Building Bazley's bound for ¹A′, ³A′ and ³A″ in BeH₂⁴⁺ (triangle with sides R and 3R/2 at 60°, R = 1.25 bohr)

Two electrons move in the continuum around fixed nuclei: H(1) is a distance R from Be and H(2) is 3R/2 from it, at an angle of 60°, where R = 1.25. In atomic units Ĥ = h₁ + h₂ + 1/r₁₂, with h = −∇²/2 − 1/r_H(1) − 4/r_Be − 1/r_H(2). Energies omit the nuclear repulsion, 4/1.25 + 1/1.654 + 4/1.875 ≈ 5.938. The point group is Cs, with H(1) at (0.93, 0, 0), Be at (−0.27, −0.37, 0) and H(2) at (0.15, 1.46, 0). In each of the sectors ¹A′ (totally symmetric), ³A′ and ³A″ (transforming like z), the levels are E₀ ≤ E₁ ≤ …, with each multiplet counted once. Which configurations carry the lower bound on E₀?

Bounds are rounded outwards (lower ones down, upper ones up). Gaps and percentages come from the printed numbers.

The states of h below −0.84 are counted by the eigenvalues above 1 of its Birman–Schwinger kernel. Expanding that in 1950 Sturmians, with a bound on the rest, shows that eigenvalue number 31 is at most 0.96, so there are only 30: 20×a′ + 10×a″. Gaussian orbitals |i⟩ approximate those, and 11×a′ + 4×a″ more, marked °, allow for correlation. Bounds on their residuals prove h ≥ Σ eᵢ|i⟩⟨i| − 0.84(1 − P), where P projects on all 45. These are the main ones used below, with their radius about the centre of charge, their mean inverse distance from each kind of centre (which shows where they sit) and their e:

orbital | √⟨r²⟩ | ⟨1/r_H(1)⟩ | ⟨1/r_Be⟩ | ⟨1/r_H(2)⟩ | e
1a′ | 0.618 | 0.81 | 4.00 | 0.54 | −9.347
2a′ | 1.13 | 1.39 | 1.03 | 0.77 | −3.929
3a′ | 1.29 | 0.79 | 0.99 | 0.75 | −3.340
1a″ | 1.28 | 0.71 | 1.06 | 0.52 | −3.171
4a′ | 1.6 | 0.53 | 1.07 | 0.41 | −2.906
5a′ | 1.8 | 0.63 | 0.71 | 1.11 | −2.309
6a′ | 1.9 | 0.82 | 0.70 | 0.56 | −2.062
2a″ | 2.1 | 0.58 | 0.60 | 0.56 | −1.895
7a′ | 2.3 | 0.58 | 0.57 | 0.48 | −1.809
4a″ | 2.8 | 0.41 | 0.52 | 0.34 | −1.580
10a′ | 3.2 | 0.33 | 0.51 | 0.28 | −1.460
10a″ | 4.8 | 0.26 | 0.31 | 0.23 | −0.943
20a′ | 5.4 | 0.22 | 0.30 | 0.19 | −0.884
21a′° | 2.8 | 0.63 | 0.69 | 0.71 | −0.633
11a″° | 2.8 | 0.49 | 0.85 | 0.39 | −0.397
24a′° | 2.6 | 0.58 | 0.79 | 1.00 | −0.294
14a″° | 0.99 | 0.80 | 2.60 | 0.53 | 2.710
31a′° | 0.92 | 0.75 | 5.69 | 0.52 | 5.350

Without repulsion a configuration has its bare energy, the sum of its e. A state with an electron outside P is only known to lie above −9.347 − 0.84 = −10.187, a ceiling on every bound from these orbitals. Bazley's projection restores part of the repulsion: by Cauchy–Schwarz, 1/r₁₂ is at least the operator that is (Q r₁₂ Q)⁻¹ on a set Q of configurations and 0 elsewhere, so that replacement lowers every level. A bound is set either by an eigenvalue of the matrix inside Q or by something left outside. Q starts from the lowest configuration. Each later step adds the lowest one outside if that holds the bound down, and otherwise the one that gains most at that step. The first few give a certificate: with their bare energies D on a diagonal and a rounded matrix M ≥ Q r₁₂ Q, completing squares in D + M⁻¹ − x leaves as many negative ones as there are eigenvalues below x. That is done with the exact M⁻¹ and shown rounded, without terms under 0.0005, and rounding M and x can leave it a little below the table's row for the same configurations. The conclusions use each table's last row, and not these short certificates.

¹A′ has 31·32/2 (a′⊗a′) + 14·15/2 (a″⊗a″) = 601 configurations. From above, 128 correlated Gaussians give −16.3417, which leaves 2.3523 to recover from bare (1a′)².

added to Q | its bare energy | bound set by | E₀ ≥ | recovered
(1a′)² | −9.347 − 9.347 = −18.694 | Q's matrix | −16.869 | 77.6%
1a′ 4a′ | −9.347 − 2.906 = −12.253 | Q's matrix | −16.835 | 79.0%
1a′ 31a′° | −9.347 + 5.350 = −3.997 | Q's matrix | −16.795 | 80.7%
1a′ 2a′ | −9.347 − 3.929 = −13.276 | Q's matrix | −16.771 | 81.7%
1a′ 10a′ | −9.347 − 1.460 = −10.807 | Q's matrix | −16.760 | 82.2%
1a′ 24a′° | −9.347 − 0.294 = −9.641 | Q's matrix | −16.748 | 82.7%
1a′ 20a′ | −9.347 − 0.884 = −10.231 | Q's matrix | −16.739 | 83.1%
all 601 |  | Q's matrix | −16.505 | 93.1%

For the first three, with x = −16.8:

rows of M | rows of M⁻¹, to four decimals | diagonal of D + M⁻¹ − x
0.549  −0.126  −0.081 | 1.9069  0.1983  0.2702 | 0.0129
−0.126  1.353  −0.104 | 0.1983  0.7690  0.1482 | 5.3160
−0.081  −0.104  0.648 | 0.2702  0.1482  1.6008 | 14.4038

The quadratic form is about 14.404(v₃ + 0.019v₁ + 0.010v₂)² + 5.314(v₂ + 0.037v₁)² + 0.0006v₁². Outside Q nothing is below 1a′ 2a′ at −13.276, so E₀ ≥ −16.8, against the table's −16.795.

³A′ has 31·30/2 (a′⊗a′) + 14·13/2 (a″⊗a″) = 556 configurations. From above, 256 correlated Gaussians give −12.4450, which leaves 0.8310 to recover from bare 1a′ 2a′.

added to Q | its bare energy | bound set by | E₀ ≥ | recovered
1a′ 2a′ | −9.347 − 3.929 = −13.276 | 1a′ 3a′ | −12.687 | 70.9%
1a′ 3a′ | −9.347 − 3.340 = −12.687 | Q's matrix | −12.536 | 89.0%
1a′ 6a′ | −9.347 − 2.062 = −11.409 | Q's matrix | −12.526 | 90.3%
1a′ 5a′ | −9.347 − 2.309 = −11.656 | Q's matrix | −12.518 | 91.2%
1a′ 7a′ | −9.347 − 1.809 = −11.156 | Q's matrix | −12.514 | 91.7%
2a′ 4a′ | −3.929 − 2.906 = −6.835 | Q's matrix | −12.510 | 92.2%
1a′ 21a′° | −9.347 − 0.633 = −9.980 | Q's matrix | −12.507 | 92.5%
all 556 |  | Q's matrix | −12.458 | 98.4%

For the first three, with x = −12.527:

rows of M | rows of M⁻¹, to four decimals | diagonal of D + M⁻¹ − x
1.350  −0.059  −0.220 | 0.7568  0.0391  0.0880 | 0.0078
−0.059  1.343  −0.090 | 0.0391  0.7490  0.0393 | 0.5890
−0.220  −0.090  1.932 | 0.0880  0.0393  0.5295 | 1.6475

The quadratic form is about 1.647(v₃ + 0.053v₁ + 0.024v₂)² + 0.588(v₂ + 0.063v₁)² + 0.0008v₁². Outside Q nothing is below 1a′ 4a′ at −12.253, so E₀ ≥ −12.527, against the table's −12.526.

³A″ has 31·14 (a′⊗a″) = 434 configurations. From above, 256 correlated Gaussians give −11.6244, which leaves 0.8936 to recover from bare 1a′ 1a″.

added to Q | its bare energy | bound set by | E₀ ≥ | recovered
1a′ 1a″ | −9.347 − 3.171 = −12.518 | Q's matrix | −11.728 | 88.4%
1a′ 4a″ | −9.347 − 1.580 = −10.927 | Q's matrix | −11.711 | 90.3%
1a′ 11a″° | −9.347 − 0.397 = −9.744 | Q's matrix | −11.704 | 91.1%
1a′ 10a″ | −9.347 − 0.943 = −10.290 | Q's matrix | −11.697 | 91.9%
1a′ 2a″ | −9.347 − 1.895 = −11.242 | Q's matrix | −11.690 | 92.7%
1a′ 14a″° | −9.347 + 2.710 = −6.637 | Q's matrix | −11.684 | 93.3%
1a″ 4a′ | −3.171 − 2.906 = −6.077 | Q's matrix | −11.680 | 93.8%
all 434 |  | Q's matrix | −11.640 | 98.3%

For the first three, with x = −11.706:

rows of M | rows of M⁻¹, to four decimals | diagonal of D + M⁻¹ − x
1.266  −0.319  −0.137 | 0.8250  0.1108  0.0666 | 0.0130
−0.319  2.564  −0.314 | 0.1108  0.4118  0.0651 | 1.1908
−0.137  −0.314  2.218 | 0.0666  0.0651  0.4642 | 2.4262

The quadratic form is about 2.426(v₃ + 0.027v₁ + 0.027v₂)² + 1.189(v₂ + 0.092v₁)² + 0.0012v₁². Outside Q nothing is below 1a′ 2a″ at −11.242, so E₀ ≥ −11.706, against the table's −11.704.

Taking out of the full Q every configuration with an orbital of one symmetry lowers the bounds by:

orbitals | ¹A′ | ³A′ | ³A″
a′ | 2.189 (to bare (1a′)²) | 0.818 (to bare 1a′ 2a′) | 0.878 (to bare 1a′ 1a″)
a″ | 0.034 | 0.004 | 0.878 (to bare 1a′ 1a″)

The full bounds took 21 s. In the vector that attains each (uncertified), the slack comes from the projected repulsion and from replacing h by e. Those two parts reach from the unrounded bound up to that vector's own true energy, and so need not add up to the gap to the Gaussians' upper bound. That gap is also given relative to the ionization energy (the ion's ground energy, from a separate trial function, less this level's upper bound: −9.340 + 16.341 = 7.001 for ¹A′, −9.340 + 12.445 = 3.105 for ³A′, −9.340 + 11.624 = 2.284 for ³A″).

sector | leading weights | true − projected repulsion | ⟨h₁ + h₂⟩ − bare | gap
¹A′ | (1a′)² 0.987, 1a′ 2a′ 0.0038, 1a′ 4a′ 0.0036 | 2.2477 − 2.0906 = 0.1571 | 0.0202 | 0.1633 (2.3%)
³A′ | 1a′ 2a′ 0.976, 1a′ 5a′ 0.0062, 1a′ 6a′ 0.0047 | 0.7815 − 0.7770 = 0.0045 | 0.0093 | 0.0130 (0.42%)
³A″ | 1a′ 1a″ 0.964, 1a′ 4a″ 0.016, 1a′ 2a″ 0.013 | 0.8254 − 0.8184 = 0.0070 | 0.0093 | 0.0156 (0.68%)